Three electrons on a ring with a lattice of two wells

Three electrons (ħ = m = 1) move in the continuum on a ring of circumference 4, with −2 ≤ x ≤ 2, in the potential v(x) = −0.2 cos(πx). They have the softened Coulomb repulsion w(r) = 0.5/√(r² + 0.0625) along the chord r = (4/π)|sin(πΔx/4)|. E is the lowest doublet without flux. What does a flux Φ of half a quantum do?

Bounds, including those on w and one-electron levels, are rounded outwards (lower ones down, upper ones up). Gaps come from the printed numbers.

The lowest one-electron levels are:
Φ | orbital | free wavenumber | energy to first order in v | certified at least
0 | 1 | 0 | 0 + 0 | −0.005
0 | 2, 3 | ±(1/2)π | 1.234 + 0 ± 0.100 | 1.132, 1.332
0 | 4, 5 | ±π | 4.935 + 0 ± 0 | 4.934, 4.938
½ | 1, 2 | ±(1/4)π | 0.308 + 0 ± 0 | 0.303, 0.303
½ | 3, 4 | ±(3/4)π | 2.776 + 0 ± 0 | 2.779, 2.779
Dropping w gives E ≥ −2 × 0.005 + 1.132 = 1.122, and w ≥ w(4/π) ≥ 0.385 for each of three pairs raises that to 2.277.

A preliminary trial state gives E ≤ 3.05. Bazley's inequality w ≥ P[P(w + c)⁻¹P]⁻¹P − c holds for any projection P and shift c > 0. If P keeps the orbital products with energy under the cutoff 3.05 + 3c, all others stay at or above 3.05, and a finite matrix gives the bound. Projected singly, the pairs in the orbitals (1,1,2), even or odd under exchange, would trade means for harmonic means:
pair | number | ⟨w⟩ | 1/⟨1/(w + 1)⟩ − 1
(1,1) even | 1 | 0.749 | 0.658
(1,2) odd | 1.5 | 0.755 − 0.284 ≈ 0.471 | 0.460
(1,2) even | 0.5 | 0.755 + 0.284 ≈ 1.039 | 0.927
First order is about 1.122 + 0.749 + 1.5 × 0.471 + 0.5 × 1.039 ≈ 3.097. The cutoff 6.05 keeps ten doublets and gives 2.980. The best trial state's main configurations in the first eight orbitals have these uncertified weights.
orbitals | energy | in that matrix's lowest state | in the best trial state
(1,1,2) | −2 × 0.005 + 1.132 = 1.122 | 0.9931 | 0.9871
(2,3,3) | 1.132 + 2 × 1.332 = 3.796 | 0.0069 | 0.0084
(1,2,5) | −0.005 + 1.132 + 4.938 = 6.065 | left out | 0.0021
(1,3,4) | −0.005 + 1.332 + 4.934 = 6.261 | left out | 0.0019
all others | – | under 0.0005 | 0.0005

Rayleigh–Ritz gives upper bounds, and gaps are relative to w's effect, 1.93.
c | cutoff | states | lower | upper | gap | time
1 | 6.05 | 10 | 2.980 | 3.076 | 5.0% | 20 ms
3 | 12.05 | 40 | 3.037 | 3.051 | 0.73% | 30 ms
7 | 24.05 | 120 | 3.0459 | 3.0482 | 0.12% | 30 ms
15 | 48.05 | 338 | 3.04739 | 3.04780 | 0.021% | 80 ms
30 | 93.05 | 922 | 3.047665 | 3.047698 | 0.0017% | 0.50 s
So 3.047665 ≤ E ≤ 3.047698. The trial state has ⟨Σw⟩ ≈ 1.87 and largest natural occupations 1.978, 0.998, 0.019, 0.002.

The same method encloses the other states.
state | bound without w | main orbitals and weight | lower | upper | minus E
lowest quartet at Φ = 0 | 2.459 | (1,2,3), over 99% | 4.014380 | 4.014391 | [0.966682, 0.966726]
lowest doublet at Φ = ½ | 0.909 | degenerate | 2.827972 | 2.828004 | [−0.219726, −0.219661]
lowest quartet at Φ = ½ | 3.385 | degenerate | 4.938317 | 4.938329 | [1.890619, 1.890664]
The flux lowers the ground state by between 0.219661 and 0.219726. The ground state is a doublet at both fluxes.

Other repulsions give:
w | ground state at Φ = 0 | at Φ = ½ | shift
0.05/√(r² + 0.0625) | doublet [1.32152, 1.32153] | doublet [1.10595, 1.10597] | [−0.21558, −0.21555]
0.125/√(r² + 0.0625) | doublet [1.61489, 1.61491] | doublet [1.39907, 1.39909] | [−0.21584, −0.21580]
0.25/√(r² + 0.0625) | doublet [2.09862, 2.09869] | doublet [1.88195, 1.88201] | [−0.21674, −0.21661]
0.75/√(r² + 0.0625) | doublet [3.97367, 3.97389] | doublet [3.74966, 3.74988] | [−0.22423, −0.22379]